The hyperfine ground state of a vacancy with 24 nuclei

A spin 1, S₁, has H = Σ A S₁·I (model values, MHz) with 3 × ¹¹B (I = 3/2, A = 24), 3 × ¹⁴N (I = 1, A = 10), 3 × ¹¹B (I = 3/2, A = 8), 6 × ¹⁴N (I = 1, A = 6), 6 × ¹¹B (I = 3/2, A = 1) and 3 × ¹⁴N (I = 1, A = −20). Bound the lowest energy E₀.

Bounds are rounded outwards (lower ones down, upper ones up), term by term in the sums for δ. Errors come from the printed bounds.

E₀ is at least the sum of the minima of H's parts, and for spins a ≤ b a dot product lies between −a(b+1) and ab. Nucleus by nucleus, E₀ ≥ −3×24×1×(3/2 + 1) − 3×10×1×(1 + 1) − 3×8×1×(3/2 + 1) − 6×6×1×(1 + 1) − 6×1×1×(3/2 + 1) − 3×20×1×1 = −447.

Call the groups' total spins S₂ to S₇. A star of bonds has no sign problem, so by Perron–Frobenius the ground state has each at its largest size, K = 3×3/2 = 9/2 for S₂, 3×1 = 3 for S₃, 3×3/2 = 9/2 for S₄, 6×1 = 6 for S₅, 6×3/2 = 9 for S₆ and 3×1 = 3 for S₇. Lieb–Mattis gives its total spin, S = |9/2 + 3 + 9/2 + 6 + 9 − 3 − 1| = 23. The collinear state gives E₀ ≤ −1×(24×9/2 + 10×3 + 8×9/2 + 6×6 + 1×9 + 20×3) = −279, and group by group E₀ ≥ −24×1×(9/2 + 1) − 10×1×(3 + 1) − 8×1×(9/2 + 1) − 6×1×(6 + 1) − 1×1×(9 + 1) − 20×1×3 = −328.

Slice the couplings into nested layers, each with one coupling to a sum of spins S(…):
  14 S₁·S₂ ≥ −14×1×(9/2 + 1) = −77
  2 S₁·S(2,3) ≥ −2×1×(15/2 + 1) = −17
  2 S₁·S(2,3,4) ≥ −2×1×(12 + 1) = −26
  5 S₁·S(2,3,4,5) ≥ −5×1×(18 + 1) = −95
  S₁·S(2…6) ≥ −1×1×(27 + 1) = −28
  −20 S₁·S₇ ≥ −20×1×3 = −60
So E₀ ≥ −303.

The negative couplings give at least −60, and the positive ones can be treated better. Split S₁ into 2 spins 1/2, and minimize each alone. For spin 1/2 and A > 0 the ground state has every group up and the central spin down, mixed with single flip-flops. Its energy is −ΣAK/2 − δ, where the secular equation reads δ = Σ A²K/(2ΣAK + 2δ − A). Here 2ΣAK = 438 and A²K = 24²×9/2 = 2592, 10²×3 = 300, 8²×9/2 = 288, 6²×6 = 216, 1²×9 = 9. The right side falls with δ, so upper and lower bounds alternate, starting from half the largest A:
  δ ≤ 12 gives δ ≥ 2592/438 + 300/452 + 288/454 + 216/456 + 9/461 ≥ 5.917 + 0.663 + 0.634 + 0.473 + 0.019 = 7.706
  δ ≥ 7.706 gives δ ≤ 2592/429.412 + 300/443.412 + 288/445.412 + 216/447.412 + 9/452.412 ≤ 6.037 + 0.677 + 0.647 + 0.483 + 0.02 = 7.864
  δ ≤ 7.864 gives δ ≥ 2592/429.728 + 300/443.728 + 288/445.728 + 216/447.728 + 9/452.728 ≥ 6.0317 + 0.676 + 0.6461 + 0.4824 + 0.0198 = 7.856
  δ ≥ 7.856 gives δ ≤ 2592/429.712 + 300/443.712 + 288/445.712 + 216/447.712 + 9/452.712 ≤ 6.032 + 0.6762 + 0.6462 + 0.4825 + 0.0199 = 7.8568
So E₀ ≥ −60 − 2×(438/4 + 7.8568) = −294.7136.

From above, couple spins of sizes a and b to c (a ⊗ b → c), step by step. In a coupled state Sᵢ acts as gᵢS(X) (projection theorem), with g = 1 at first. Joining X to Y adds the energy G times the product S(X)·S(Y), where G = Σ A gᵢgⱼ over the bonds between them:
  Align S(1,7) to 4: g = 1/4 for spin 1 and 3/4 for spin 3, inner bonds −20×3 = −60.
  Align S(2,3,4,5) to 18: g = 1/6 for spin 3, 1/4 for spin 9/2 and 1/3 for spin 6.
  S(1,7) with S(2,3,4,5), 4 ⊗ 18 → 14: product (210 − 20 − 342)/2 = −76, G = 24×(1/4)×(1/4) + 10×(1/6)×(1/4) + 8×(1/4)×(1/4) + 6×(1/4)×(1/3) = 35/12, energy −665/3; g scales by (20 − 76)/210 = −4/15 and 19/15.
  S(1…5,7) with S₆, 14 ⊗ 9 → 23: product (552 − 210 − 90)/2 = 126, G = 1×(−1/15) = −1/15, energy −8.4.
So E₀ ≤ −60 − 665/3 − 8.4 = −4351/15, with S = 23.

Diagonalizing 2527 states certifies −293.92 ≤ E₀ ≤ −293.91 MHz. Measured from the upper end, and relative to the 14.91 that it gains below the collinear state, the errors are 1027% for nuclei, 229% for groups, 61% for layers, 5.4% for δ and 26% for the coupled state. At total Sᶻ = 23, ⟨Sᶻ⟩ ≈ −0.923 for S₁, 4.356 for S₂, 2.963 for S₃, 4.458 for S₄, 5.963 for S₅, 8.997 for S₆ and −2.814 for S₇.